Lehmann's bounds on two ¹Σ⁺ levels of HeH₃³⁺ (line with spacings R, 3R/2 and R, R = 1.5 bohr)

Two electrons move in the continuum around fixed nuclei: He, H(1), H(2) and H(3) lie on a line in that order, with spacings R, 3R/2 and R, where R = 1.5. In atomic units Ĥ = h₁ + h₂ + 1/r₁₂, with h = −∇²/2 − 2/r_He − 1/r_H(1) − 1/r_H(2) − 1/r_H(3). Energies omit the nuclear repulsion, 1/1.5 + 2/1.5 + 1/2.25 + 1/3.75 + 2/3.75 + 2/5.25 ≈ 3.625. The point group is C∞v, of whose rotations about the z axis only multiples of 45° are used to sort the states. In the sector ¹Σ⁺ (totally symmetric), the levels are E₀ ≤ E₁ ≤ …, with each multiplet counted once. Enclose the lowest few together.

Energy bounds are rounded outwards (lower ones and ρ down, upper ones up), and certified gaps are rounded up. The height above E₀ and its percentage come from the printed bounds.

The states of h below −0.77 are counted by the eigenvalues above 1 of its Birman–Schwinger kernel. Expanding that in 1540 Sturmians, with a bound on the rest, shows that eigenvalue number 18 is at most 0.969, so there are only 17: 7×σ + 4×π + δ. Gaussian orbitals |i⟩ approximate those, and 4×σ + 3×π more allow for correlation. Bounds on their residuals prove h ≥ Σ eᵢ|i⟩⟨i| − 0.77(1 − P), where P projects on all 27. These are the main ones used below, with their radius about the centre of charge, their mean inverse distance from each kind of centre (which shows where they sit) and their e:

orbital | √⟨r²⟩ | ⟨1/r_He⟩ | ⟨1/r_H(1)⟩ | ⟨1/r_H(2)⟩ | ⟨1/r_H(3)⟩ | e
1σ | 2.10 | 1.91 | 0.78 | 0.29 | 0.20 | −3.1760
2σ | 1.86 | 0.50 | 0.78 | 0.85 | 0.50 | −2.1983
3σ | 2.30 | 0.53 | 0.79 | 0.74 | 0.67 | −1.9191
4σ | 3.1 | 0.36 | 0.48 | 0.62 | 0.77 | −1.3358
5σ | 3.4 | 0.51 | 0.40 | 0.33 | 0.25 | −1.2212
6σ | 3.7 | 0.38 | 0.37 | 0.33 | 0.27 | −1.0133

Without repulsion a configuration has its bare energy, the sum of its e. A state with an electron outside P is only known to lie above −3.1760 − 0.77 = −3.9460, a ceiling on every bound from these orbitals. Bazley's projection restores part of the repulsion: by Cauchy–Schwarz, 1/r₁₂ is at least the operator that is (Q r₁₂ Q)⁻¹ on a set Q of configurations and 0 elsewhere, so that replacement lowers every level.

Alone in Q, a configuration is lifted by 1/⟨r₁₂⟩, which is less than its true ⟨1/r₁₂⟩, while the others stay at their bare energies. The lowest few are:

sector | configuration | bare | ⟨r₁₂⟩ | bare + 1/⟨r₁₂⟩ | ⟨1/r₁₂⟩
¹Σ⁺ | (1σ)² | −3.1760 − 3.1760 = −6.3520 | 1.142 | −5.48 | 1.20
¹Σ⁺ | 1σ 2σ | −3.1760 − 2.1983 = −5.3743 | 2.849 | −5.02 | 0.522
¹Σ⁺ | 1σ 3σ | −3.1760 − 1.9191 = −5.0951 | 3.100 | −4.77 | 0.553
¹Σ⁺ | 1σ 4σ | −3.1760 − 1.3358 = −4.5118 | 3.988 | −4.26 | 0.382
¹Σ⁺ | 1σ 5σ | −3.1760 − 1.2212 = −4.3972 | 2.945 | −4.06 | 0.478
¹Σ⁺ | (2σ)² | −2.1983 − 2.1983 = −4.3966 | 2.211 | −3.94 | 0.619
¹Σ⁺ | 1σ 6σ | −3.1760 − 1.0133 = −4.1893 | 3.772 | −3.92 | 0.357

That projection supplies a ρ ≤ Eₙ. Take the lowest n Ritz functions ψ of K correlated Gaussians, with upper bounds λ and residuals r = (Ĥ − λ)ψ. If their matrix of (Ĥ − x)(Ĥ − ρ) has k negative eigenvalues, then at least k levels lie between x and ρ, so Eₙ₋ₖ > x. That is Lehmann's bound. Even with half its kinetic energy, h is certified to stay above −6.1. So with T the electrons' kinetic energy and any s > 0, Ĥ + c ≥ (T + s)/2 for c = 12.2 + s/2. Dividing the product by Ĥ + c gives a weighted bound, in which (ρ + c)μ takes the place of ‖r‖² when x is near λ, for a certified μ ≥ 2⟨r|(T + s)⁻¹|r⟩. For comparison, "one by one" estimates the gap from applying that to single functions from the top down, each taking as its ρ the better of the result for the level above and Bazley's bound on it.

¹Σ⁺ has 11·12/2 (σ⊗σ) + 7·8/2 (π⊗π) + 1·2/2 (δ⊗δ) = 95 configurations. With Q made from the lowest orbitals:

orbitals | size of Q | E₀ ≥ | E₁ ≥ | E₂ ≥
1 | 1 | −5.4762 | −5.3743 | −5.0951
2 | 3 | −5.4712 | −5.0951 | −5.0022
3 | 6 | −5.4623 | −5.0209 | −4.5924
5 | 7 | −5.4591 | −5.0208 | −4.5917
7 | 16 | −5.4432 | −5.0191 | −4.5786
12 | 25 | −5.4368 | −5.0175 | −4.5747
17 | 39 | −5.4349 | −5.0172 | −4.5725
21 | 61 | −5.4233 | −5.0165 | −4.5686
27 | 95 | −5.3802 | −5.0115 | −4.5447

Take n = 2, ρ = −4.545, s = 2 and c = 13.2. In brackets is each Ritz value's gap to its weighted lower bound, with both rounded outwards:

K | λ₀ | λ₁ | seconds
8 | −5.261 (1.729) | −4.913 (1.467) | 0.2
16 | −5.303 (0.808) | −4.968 (0.726) | 0.4
32 | −5.317 (0.096) | −4.996 (0.236) | 0.8
64 | −5.320 (0.018) | −5.001 (0.040) | 2.4
128 | −5.3209 (0.0018) | −5.0022 (0.0047) | 7.3
256 | −5.32100 (0.00017) | −5.00233 (0.00041) | 27

At K = 256, the certified gaps compare with the estimates from the matrix's diagonal alone:

level | ‖r‖²/(ρ − λ) | unweighted gap | μ(ρ + c)/(ρ − λ) | weighted gap | one by one
E₀ | 0.150/0.77600 ≈ 0.19 | 0.20 | 1.52×10⁻⁵·8.655/0.77600 ≈ 0.00017 | 0.00017 | 0.00039
E₁ | 0.123/0.45733 ≈ 0.27 | 0.27 | 2.13×10⁻⁵·8.655/0.45733 ≈ 0.00040 | 0.00041 | 0.00040

level | leading configurations (uncertified) | best enclosure | height above E₀
E₀ | (1σ)² 86%, 1σ 2σ 9% | [−5.32117, −5.32100] | —
E₁ | 1σ 2σ 64%, 1σ 3σ 30% | [−5.00274, −5.00233] | [0.31826, 0.31884] (±0.091%)